Beyond T2 with three-electron density matrices: HNCHCN, (6e, 6o)

The model geometry is planar Cs, with these bond lengths in Å: C1–N1 1.27; C1–C2 1.43; C2–N2 1.15; N1–H1 1.02; C1–H2 1.07. Angles: C1–C2–N2 180°, C2–C1–N1 124°, H2–C1–N1 118°, H1–N1–C1 116°. Dihedral: C2–C1–N1–H1 0°. H is the Coulomb Hamiltonian of 6 electrons in the 6 natural orbitals of a ¹A′ CASSCF/cc-pVDZ solution, with 11 inner orbitals (10 a′, 1 a″) kept full. This finite model is defined by its integrals in double precision, and its lower bounds say nothing about the continuum.

Orbitals (Cs labels; main atomic weights):
1 (a′): σ(C1–C2); C2 2p 33%, C1 2p 30%, C2 2s 20%
2 (a′): σ(C1–H2); H2 1s 42%, C1 2p 41%
3 (a″): π(C1–N1); N1 2p 52%, C1 2p 46%
4 (a″): π*(C1–N1); C1 2p 49%, N1 2p 48%
5 (a′): σ*(C1–H2); H2 1s 48%, C1 2s 26%
6 (a′): σ*(C1–C2); C1 2p 38%, C2 2s 27%

The determinant Φ with occupations |222000⟩ lies at −185.7723 hartree. E is H's lowest singlet eigenvalue, in millihartree (mEh) from there, and −E will be called the correlation energy. How much of the gap that the two-electron conditions leave do the four three-electron conditions close, and which of them matter?

Energy bounds are rounded outwards (lower ones down, upper ones up). The gaps and percentages that follow come from the printed numbers.

⟨H⟩ is linear in the one- and two-electron density matrices (the moments), so its minimum under conditions that every state obeys is a lower bound, here certified in interval arithmetic. The minimizing moments are called the optimum. With annihilators a, occupations n = a†a and their total N, ⟨B†B⟩ ≥ 0 for any linear combination B of monomials aa (D), a†a† (Q) or a†a (G). For aaa (T1) or a†aa (T2), the three-electron terms cancel in ⟨B†B + BB†⟩ ≥ 0. The moments are spin-invariant, and obey the sum rules ⟨X(N − 6)⟩ = ⟨XS_z⟩ = 0 for X = 1 or a†a.

Full CI (95 ¹A′ functions) gives a state Ψ with the leading weights |222000⟩ 0.939, |220200⟩ 0.044, |202020⟩ 0.0059, |022002⟩ 0.0033, |211110⟩ 0.0016, |022011⟩ 0.0013. Ψ proves E ≤ −69.2785 and is numerically exact, so a lower bound's gap to that is its own slack. With two-electron moments alone:
conditions | E ≥ | gap | gap over −E | seconds
DQG | −73.93 | 4.6515 | 6.7% | 0.1
DQG+T1 | −69.858 | 0.5795 | 0.84% | 0.2
DQG+T1+T2 | −69.3311 | 0.0526 | 0.076% | 0.9

T1 and T2 each ask only that a sum of two squares be positive. With three-electron moments as further unknowns, each square can be held positive alone: ⟨B†B⟩ ≥ 0 for B of type aaa (D3) and a†a†a† (Q3), which add up to T1, and a†aa (E3) and a†a†a (F3), which add up to T2. The sum rules, now also with X = a†a†aa, tie the 20 electron triples to the 15 pairs. The unknowns grow from 204 to 1,579, and the new conditions are matrices of these sizes, by spatial symmetry.
operators | a′ | a″
D3, Q3, spin 1/2 | 36 | 34
D3, Q3, spin 3/2 | 8 | 12
E3, F3, spin 1/2 | 112 | 104
E3, F3, spin 3/2 | 44 | 46

Each line below adds some of them to DQG+T1+T2. An eigenvalue is the least value of a condition's mean square over B with coefficients of norm 1, and the last column has those below −10⁻⁵ of the conditions left out, at the optimum found. That optimum is uncertified. Its three-electron moments do not enter ⟨H⟩ and need not be unique, so one violated inequality can sometimes be mended at no cost, even where the whole condition cannot.
added | E ≥ | gap over −E | share of the DQG+T1+T2 gap closed | seconds | eigenvalues
D3 and Q3 | −69.3307 | 0.075% | 0.8% | 7.0 | E3 −0.00051, F3 −0.00048
E3 | −69.2838 | 0.0077% | 90% | 9.0 | Q3 −0.00009, F3 −0.00010
F3 | −69.2848 | 0.0091% | 88% | 9.1 | D3 −0.00005, E3 −0.00008
E3 and F3 | −69.2794 | 0.0013% | 98% | 11 | –
all four | −69.2794 | 0.0013% | 98% | 12 | –

With D3 and Q3, the optimum violates E3, for example on orbitals 2 [σ(C1–H2)], 4 [π*(C1–N1)] and 5 [σ*(C1–H2)]. Take B₁ = a†₅↓a₄↑a₂↑ and B₂ = a†₂↓a₅↑a₄↑.
rounded mean of | Ψ | optimum
B₁†B₁ = n₂↑n₄↑(1−n₅↓) = n₂↑n₄↑ − n₂↑n₄↑n₅↓ | 0.04505 | 0.04517
B₂†B₂ = (1−n₂↓)n₄↑n₅↑ | 0.00035 | 0.00029
B₁†B₂ = n₄↑a†₂↑a†₂↓a₅↓a₅↑ | −0.00379 | −0.00377
In the last column the cross term's size exceeds the Cauchy–Schwarz limit √(0.04517×0.00029) = 0.00362. For B = B₁ + 11B₂, ⟨B†B⟩ = 0.04517 + 121×0.00029 − 22×0.00377 = −0.00268, against 0.00402 in Ψ. T2 lets this pass, because the optimum's ⟨BB†⟩ is about 112, which makes up for it. Imposing this 2×2 block alone gains next to nothing.

The optima can be compared with Ψ. In this selection, n with no arrow counts both spins.
rounded mean of | Ψ | all four | DQG+T1+T2 | DQG
n₁ | 1.987 | 1.987 | 1.987 | 1.985
n₂ | 1.982 | 1.982 | 1.982 | 1.980
n₃ | 1.907 | 1.907 | 1.907 | 1.903
n₄ | 0.094 | 0.094 | 0.094 | 0.098
n₅ | 0.018 | 0.018 | 0.018 | 0.020
n₆ | 0.012 | 0.012 | 0.012 | 0.014
a†₄↑a†₄↓a₃↓a₃↑ | −0.207 | −0.207 | −0.207 | −0.211
a†₅↑a†₅↓a₂↓a₂↑ | −0.079 | −0.079 | −0.079 | −0.085
a†₆↑a†₆↓a₁↓a₁↑ | −0.059 | −0.059 | −0.059 | −0.066

So −69.2794 ≤ E ≤ −69.2785. The three-electron conditions divide the gap by about 0.0526/0.0009 = 58, for 13 times the run time.